Ground-state bootstrap of two planar rotors with chiral coupling

The angles φⱼ have period 2π, and nⱼ = −i ∂/∂φⱼ has no cut-off. H = n₁² + n₂² + V, with
  V = 4 cos φ₁ + 4 cos φ₂ + cos 2φ₁ + 3 sin(φ₁ − φ₂) + cos 2φ₂.
Bound the ground energy E₀ on both sides.

Bounds, including derived ones, are rounded outwards (lower ones down, upper ones up). Gaps and growth factors come from the printed numbers.

The ground state is invariant under (φ₁, φ₂) → (−φ₂, −φ₁). For an angle θ, write i[H, θ] = 2κm with [θ, m] = i, and V′ = i[m, V]. The stationarity of m sin tθ is the recursion 2κt⟨m cos tθ m⟩ = ⟨V′ sin tθ⟩ − ½κt³⟨cos tθ⟩. For instance, at t = 1:
  θ = 2φ₁: κ = 4, m = 0.5n₁, V′ = −2 sin φ₁ − sin 2φ₁ + 1.5 cos(φ₁ − φ₂)
    ⟨m cos θ m⟩ = (−2 − 4⟨cos φ₁⟩ − 8⟨cos 2φ₁⟩ + 3⟨sin(φ₁ + φ₂)⟩ + 4⟨cos 3φ₁⟩ + 2⟨cos 4φ₁⟩ + 3⟨sin(3φ₁ − φ₂)⟩)/32
  θ = φ₁: κ = 1, m = n₁, V′ = −4 sin φ₁ − 2 sin 2φ₁ + 3 cos(φ₁ − φ₂)
    ⟨m cos θ m⟩ = −1 − 0.75⟨cos φ₁⟩ + 0.75⟨sin φ₂⟩ + ⟨cos 2φ₁⟩ + 0.5⟨cos 3φ₁⟩ + 0.75⟨sin(2φ₁ − φ₂)⟩
  θ = φ₁ − φ₂: κ = 2, m = 0.5n₁ − 0.5n₂, V′ = −2 sin φ₁ + 2 sin φ₂ − sin 2φ₁ + 3 cos(φ₁ − φ₂) + sin 2φ₂
    ⟨m cos θ m⟩ = −0.25⟨cos φ₁⟩ − 0.25⟨cos φ₂⟩ − 0.25⟨cos(φ₁ + φ₂)⟩ − 0.25⟨cos(φ₁ − φ₂)⟩ + 0.25⟨cos(2φ₁ − φ₂)⟩ + 0.25⟨cos(φ₁ − 2φ₂)⟩ + 0.125⟨cos(3φ₁ − φ₂)⟩ + 0.375⟨sin(2φ₁ − 2φ₂)⟩ + 0.125⟨cos(φ₁ − 3φ₂)⟩

For a real periodic F, H is the local energy ε = (H exp F)/exp F plus a positive form in the operators ∂ⱼ − ∂ⱼF. Take
  F = −1.1 cos φ₁ − 1.1 cos φ₂ − 0.2 cos 2φ₁ − 0.5 sin(φ₁ − φ₂) − 0.2 cos 2φ₂
  ∂₁F = 1.1 sin φ₁ + 0.4 sin 2φ₁ − 0.5 cos(φ₁ − φ₂)
  ∂₂F = 1.1 sin φ₂ + 0.5 cos(φ₁ − φ₂) + 0.4 sin 2φ₂
  ε = −1.62 + 2.46 cos φ₁ − 0.55 sin φ₁ + 2.46 cos φ₂ + 0.55 sin φ₂ + 0.805 cos 2φ₁ + 2 sin(φ₁ − φ₂) + 0.805 cos 2φ₂ + 0.44 cos 3φ₁ + 0.55 sin(2φ₁ − φ₂) + 0.55 sin(φ₁ − 2φ₂) + 0.44 cos 3φ₂ + 0.08 cos 4φ₁ + 0.2 sin(3φ₁ − φ₂) − 0.25 cos(2φ₁ − 2φ₂) + 0.2 sin(φ₁ − 3φ₂) + 0.08 cos 4φ₂
A sum of squares proves ε ≥ −6.59, so E₀ ≥ −6.59.

At level L, an operator O combines products of up to L of V's exponentials, and of up to L − 1 with one nⱼ. Every state has ⟨O†O⟩ ≥ 0, and the ground state is stationary and has ⟨O†[H, O]⟩ ≥ 0 too. The least and greatest ⟨H⟩ that they allow bound E₀, by exactly checked semidefinite duals. The gap is from the lower bound to the best trial energy, relative to the zero-point energy, E₀ − min V ≈ 2.89.

L | operators | lower, from ⟨O†O⟩ alone | lower | upper | gap | seconds
1 | 13 | −5.929 | −5.901 | none | 0.020 | 0.1
2 | 59 | −5.8441 | −5.84301 | −5.790 | 6.6×10⁻⁵ | 3

Trial states give E₀ ≤ −5.747 (a product state) and E₀ ≤ −5.84282 (all |nⱼ| ≤ 15). With constraints left out at level 2:

restriction | lower | distance from the best trial energy grows by
no exponential multiplies an nⱼ | −5.8482 | ×28
no product of two exponentials | −5.8446 | ×9.4
no new operator uses 2φ₁ or 2φ₂ | −5.8476 | ×25
no new operator uses φ₁ or φ₂ | −5.8467 | ×20
no new operator uses φ₁ − φ₂ | −5.84314 | ×1.7

The constraints bound other means too. The last two columns are uncertified.

mean of | certified at level 2, with ⟨H⟩ ≤ the trial energy | an optimum of ⟨O†O⟩ ≥ 0 at level 1 | product state
sin(φ₁ − φ₂) | [−0.67889, −0.67856] | −0.68 | −0.63
cos 2φ₁ | [0.17448, 0.17455] | 0.15 | 0.19
cos φ₁ | [−0.68996, −0.68976] | −0.68 | −0.70
n₁² | [0.6809, 0.6822] | 0.63 | 0.69
n₁n₂ | [−0.18087, −0.18046] | −0.19 | 0 within 10⁻⁴
cos(φ₁ − φ₂) | [0.31125, 0.31143] | 0.31 | 0.30

By the table and symmetry, the mean of cos 2φ₁ and of cos 2φ₂ is provably positive, so those terms are frustrated. O = −0.5 cos φ₁ − sin φ₁ + 0.5 cos φ₂ − sin φ₂ − 0.2 cos 2φ₁ − 0.1 sin 2φ₁ + 0.2 cos 2φ₂ − 0.1 sin 2φ₂ has zero mean, ⟨O[H, O]⟩ ≤ 1.026 and ⟨O²⟩ ≥ 0.511, so E₁ − E₀ ≤ 2.008 (diagonalization gives 1.983). The harmonic approximation min V + ½Σω, with min V ≈ −8.736 and ω ≈ 2.15, 4.05, gives −5.636, which is provably too high.